Flux 0 or π in the Hubbard model on the distorted diamond chain

Spin-½ electrons move on an infinite one-dimensional lattice with sites A, B and C in each cell. Each cell's bonds, with the far end's cell offset in brackets, are of two types:
  α (strong sides): A–B, C–A(1), with t = 1
  β (weak sides): A–C, B–A(1), with t = 0.3
Coordination numbers are 4 for A, and 2 for B and C.

  H = −Σ_bonds t T_ij + Σ_sites U d_i,

with T_ij = Σ_σ (c†_iσ c_jσ + h.c.), n_i = n_i↑ + n_i↓ and d_i = n_i↑ n_i↓. Here U = 12. In a second model t has the opposite sign on A–C, in every cell. Which has the lower ground-state energy per site e, at n = 1/6, 1/3, 2/3, 5/6 and 1 electrons per site?

Bounds are rounded outwards (lower ones down, upper ones up), and a tiny safety margin can shift even round values. Gaps come from the printed numbers.

Only the product of signs around a ring matters. The mean diagonal element of the k-th power of the matrix −t_ij sums closed walks of k steps. For k = 2 to 6 it is 109/75, 0, 13681/3750, 0 and 1883629/187500 in the first model, and 109/75, 0, 11881/3750, 0 and 1295029/187500 in the second, so rings of four sites tell them apart.

Lower bounds come from Anderson's argument. In a symmetry-averaged state equivalent terms have equal means, so one cell of H − μ Σ n_i has the same mean as any cluster operator h with the same total coefficient for each type of term. That mean is at least the lowest level of h over all particle numbers. The equivalent sites are B ~ C. In the second model the symmetries may change signs of c, so within a type a hopping on a reversed bond counts with a minus sign. The coefficients are optimized on the sites A0 B0 C0 A1, and then on A0 B0 C0 A1 B1 C1 A2, there with T_ij and S_i·S_j allowed on further pairs (S_i the spin at i), in 3 s a point. Sites are named by position, so B1 is site B of cell 1. Upper bounds are from matrix-product states of bond dimension up to 56. The gap between the two is given relative to the energy that the upper bound gains over uncorrelated sites, filled at random so as to minimize just the on-site terms. These have energy 0.

For the first model at n = 2/3, with sites numbered from 1 as listed, the coefficients on four sites, at μ = 0.65, round to
  h = −2(T_12 + T_34)/2 − 0.6(T_13 + T_24)/2 + 12(d_1 + d_4)/2 + 24(d_2 + d_3)/2 − 0.65(n_1 + n_4)/2 − 1.3(n_2 + n_3)/2.
With 0, 1, 2, … electrons the lowest levels are about 0.00, −1.80, −3.160, −3.162, −2.89, 2.93, 9.02, 20.47, 32.10. The proved minimum gives e ≥ [−3.1623 + 0.65 × 2]/3 ≥ −0.6208. A separate certificate, not shown, has less rounded coefficients, and its own minimum over all particle numbers gives −0.6205.

For the second, the coefficients on four sites, at μ = 0.62, round to
  h = −T_12 − T_34 + 0.3 T_13 − 0.3 T_24 + 6 d_1 + 6 d_4 + 12 d_2 + 12 d_3 − 0.31 n_1 − 0.31 n_4 − 0.62 n_2 − 0.62 n_3.
The levels are about 0.00, −1.52, −3.041, −3.043, −2.81, 3.13, 9.15, 20.71, 32.28. The proved minimum gives e ≥ [−3.0426 + 0.62 × 2]/3 ≥ −0.6009. A separate certificate with less rounded coefficients gives −0.6007.

The table's other lower bounds, including all those on 7 sites, come from separate certificates that are not shown. Unless stated otherwise, what follows uses the better lower bound in each row.
n | model | lower bound, 4 sites | lower bound, 7 sites | upper bound | gap
1/6 | first | −0.3065 | −0.2975 | −0.2883 | 3.2%
1/6 | second | −0.2463 | −0.2462 | −0.2460 | 0.081%
1/3 | first | −0.5463 | −0.5161 | −0.5022 | 2.8%
1/3 | second | −0.4923 | −0.4922 | −0.4921 | 0.020%
2/3 | first | −0.6205 | −0.5703 | −0.5635 | 1.2%
2/3 | second | −0.6007 | −0.5787 | −0.5744 | 0.75%
5/6 | first | −0.4831 | −0.4032 | −0.3854 | 4.6%
5/6 | second | −0.4728 | −0.4093 | −0.3923 | 4.3%
1 | first | −0.2884 | −0.1688 | −0.1683 | 0.30%
1 | second | −0.2922 | −0.1695 | −0.1691 | 0.24%

The second energy minus the first lies, at
  n = 1/6: between −0.2462 + 0.2883 = 0.0421 and −0.2460 + 0.2975 = 0.0515, so the first model is lower.
  n = 1/3: between −0.4922 + 0.5022 = 0.01 and −0.4921 + 0.5161 = 0.024, so the first model is lower.
  n = 2/3: between −0.5787 + 0.5635 = −0.0152 and −0.5744 + 0.5703 = −0.0041, so the second model is lower.
  n = 5/6: between −0.4093 + 0.3854 = −0.0239 and −0.3923 + 0.4032 = 0.0109, so these bounds do not decide. The trial energies differ by −0.0069.
  n = 1: between −0.1695 + 0.1683 = −0.0012 and −0.1691 + 0.1688 = −0.0003, so the second model is lower.
The 4-site bounds already decide n = 1/6 and 1/3. By continuity the two energies cross between n = 1/3 and 2/3.